Weighted cluster bounds for the Hubbard model with correlated hopping on the NbO net at n = 1

Spin-½ electrons move on an infinite three-dimensional lattice with sites A, B and C in each cell. Each cell's bonds, with the far end's cell offset in brackets, are B–A(1,0,0), C–A(1,0,0), A–B(0,1,0), C–B(0,1,0), A–C(0,0,1), B–C(0,0,1). Each site has four bonds.

  H = Σ_bonds [−t T_ij + κ(X_ij + X_ji)] + Σ_sites U d_i,

with T_ij = Σ_σ (c†_iσ c_jσ + h.c.), n_i = n_i↑ + n_i↓, d_i = n_i↑ n_i↓ and X_ij = Σ_σ (c†_iσ c_jσ + h.c.) n_i,−σ. Here t = 1, κ = −0.5 and U = 8. There is n = 1 electron per site, and e is the ground-state energy per site. How well do clusters of 2 to 8 sites bound e from below?

Bounds are rounded outwards (lower ones down, upper ones up), and levels are rounded down unless marked “about”; a tiny safety margin can shift even round values. Unless stated otherwise, gaps and percentages come from the printed numbers.

Single bonds. Sharing each site's terms equally among its bonds writes H as a sum of two-site operators h.
  6 per cell: h = −T_12 − 0.5(X_12 + X_21) + 2(d_1 + d_2). Its covalent and even ionic singlets form [[0, −3], [−3, 2]]. With N = 0 to 4 electrons the lowest levels are 0, −1, 1 − √10 ≥ −2.1623, 0 and 4.
A bond holds N = 2 on average, and that level lies on the levels' lower convex hull, so e ≥ 2 × [−2.1623] = −4.3246.

Upper bounds come from trial states. Uncorrelated sites, filled at random so as to minimize just the on-site terms, have energy 0. A Hartree–Fock state in a doubled cell (local spins up to 0.38, hardly any net spin) gives e ≤ −1.0170. Separate rods holding 13/18 of the bonds, in matrix-product states of bond dimension 50, give e ≤ −0.8122. A gap is the distance from a lower bound to −1.0170, relative to the energy 1.0170 gained over the uncorrelated sites.

Anderson's clusters. Averaging a ground state over the lattice's symmetries keeps its energy and gives equivalent terms equal means. All sites are equivalent. So if a cluster operator h has the same total coefficient, for each type of term, as one cell of H − μ Σ n_i, then 3e − 3μ = ⟨h⟩, which is at least the lowest level λ of h over all sectors of particle number and Sᶻ. Each bound has its own best μ, and a cluster's means refer to a mixture of the lowest states of h with the right density. The table gives the lower bound on e when each total is shared equally, and when the shares are optimized. Sites are named by position, so B100 is site B of cell (1,0,0).
row | sites | shape | bonds | largest sector | equal weights | optimized | gap | seconds
(a) | A000 B000 C001 | path | 2 | 9 | −2.8677 | −2.6852 | 164% | 0.1
(b) | A000 B000 C001 B011 | star | 3 | 36 | −2.3485 | −2.0001 | 97% | 0.2
(c) | A000 B000 C001 B011 A101 | star | 4 | 100 | −2.0675 | −1.6056 | 58% | 0.3
(d) | A000 B000 C000 C001 B010 A100 | 6-ring | 6 | 400 | −2.3689 | −2.3689 | 133% | 0.2
(e) | A000 B000 A001 C001 B011 A101 | tree | 5 | 400 | −2.2558 | −1.6043 | 58% | 2
(f) | A000 B000 C000 C001 B010 B011 A100 | 6-ring, one dangling site | 7 | 1225 | −2.2194 | −1.9707 | 94% | 3
(g) | A000 B000 A001 C001 B011 A101 A111 | tree | 6 | 1225 | −2.1350 | −1.5946 | 57% | 6
(h) | A000 B000 C000 C001 B010 B011 C011 A100 | 6-ring, two dangling sites | 8 | 4900 | −2.1191 | −1.8862 | 85% | 12
(i) | A000 B000 A001 C001 B011 C012 A101 A111 | tree | 7 | 4900 | −2.0228 | −1.5425 | 52% | 4
With equal weights (d), (e), (f), (g) and (h) each lose to some smaller cluster. Optimized, (b) with 4 sites beats every equal-weight row. At equal size, optimized (e) beats (d), (g) beats (f) and (i) beats (h) despite having fewer bonds.

Number the sites as listed, from 1. Row (a) has bonds 13 23. Its optimized weights, at μ = 1.6, round to
  h = −6(T_13 + T_23)/2 + 0.09(X_13 + X_23)/2 − 6.09(X_31 + X_32)/2 + 1.89(d_1 + d_2)/2 + 22.11 d_3 − 0.6(n_1 + n_2)/2 − 4.2 n_3.
With 0, 1, 2, … electrons the lowest levels are about 0.00, −6.92, −12.812, −12.855, −12.41, −6.98, 14.40. The proved minimum gives e ≥ [−12.8554 + 1.6 × 3]/3 ≥ −2.6852.

Row (b) has bonds 13 23 34. Its optimized weights, at μ = 1.95, round to
  h = −6(T_13 + T_23 + T_34)/3 + 0.23(X_13 + X_23 + X_43)/3 − 6.23(X_31 + X_32 + X_34)/3 + 0.01(d_1 + d_2 + d_4)/3 + 23.99 d_3 − 0.12(n_1 + n_2 + n_4)/3 − 5.73 n_3.
The levels are about 0.00, −7.37, −11.848, −11.849, −11.850, −11.849, −11.848, −8.29, 12.30. The proved minimum gives e ≥ [−11.8501 + 1.95 × 3]/3 ≥ −2.0001.

Row (c) has bonds 13 23 34 35. Its optimized weights, at μ = 2.13, round to
  h = −6(T_13 + T_23 + T_34 + T_35)/4 − 6(X_31 + X_32 + X_34 + X_35)/4 + 24 d_3 − 6.39 n_3.
The levels are about 0.00, −7.58, −11.207, −11.207, −11.207, −11.207, −11.207, −11.207, −11.207, −8.24, 11.22. The proved minimum gives e ≥ [−11.2067 + 2.13 × 3]/3 ≥ −1.6056.

Row (i) has bonds 14 24 35 45 47 56 58. In its certificate, at μ = 2.37, h is the sum over rows of the coefficient times the average of the operators.
operators | equal share | mean at equal shares (uncertified) | optimized coefficient, rounded
T_ij, total −6:
  T_14, T_24, T_35, T_47, T_56, T_58 | 6/7 | 1.01 | −4.47
  T_45 | 1/7 | 0.60 | −1.53
d_i, total 24:
  d_1, d_2, d_3, d_6, d_7, d_8 | 3/4 | 0.07 | 0.43
  d_4, d_5 | 1/4 | 0.21 | 23.57
X_ij, total −6:
  X_14, X_24, X_35, X_65, X_74, X_85 | 3/7 | 0.48 | −0.28
  X_41, X_42, X_47, X_53, X_56, X_58 | 3/7 | 0.54 | −3.88
  X_45, X_54 | 1/7 | 0.33 | −1.84
n_i, total −7.11:
  n_1, n_2, n_3, n_6, n_7, n_8 | 3/4 | 0.98 | −0.09
  n_4, n_5 | 1/4 | 1.05 | −7.02
The levels are about 0.00, −5.35, −9.79, −10.75, −11.65, −11.67, −11.692, −11.714, −11.737, −11.713, −11.688, −11.66, −11.64, −10.80, −9.87, −2.38, 9.78. The proved minimum gives e ≥ [−11.7373 + 2.37 × 3]/3 ≥ −1.5425. Equal weights let ⟨T_14⟩ exceed ⟨T_45⟩ by 0.41, and the optimum brings both to about 0.84.

Reweighting (i) gains 0.4803, or 48% of its gap at equal weights. By the unrounded bounds of separate runs, reweighting only d_i gives 27% of that gain, only T_ij gives 9%, only X_ij gives 8% and only n_i gives 2%. Reweighting all but d_i gives 10%, all but T_ij gives over 99%, all but X_ij gives 99% and all but n_i gives 94%.

The gap 0.5255 of (i) splits among the terms of H by the difference of their uncertified means:
term | coefficient per site | mean in the bound | in the best trial state | part of the gap
T_ij | −2 | 0.8420 | 0.6226 | 0.4388
d_i | 8 | 0.1230 | 0.1064 | −0.1328
X_ij | −2 | 0.4210 | 0.3113 | 0.2194
These approximate parts add up to 0.5254.

Result: −1.5425 ≤ e ≤ −1.0170, a gap of 52%. The lower bound comes from row (i), as worked above.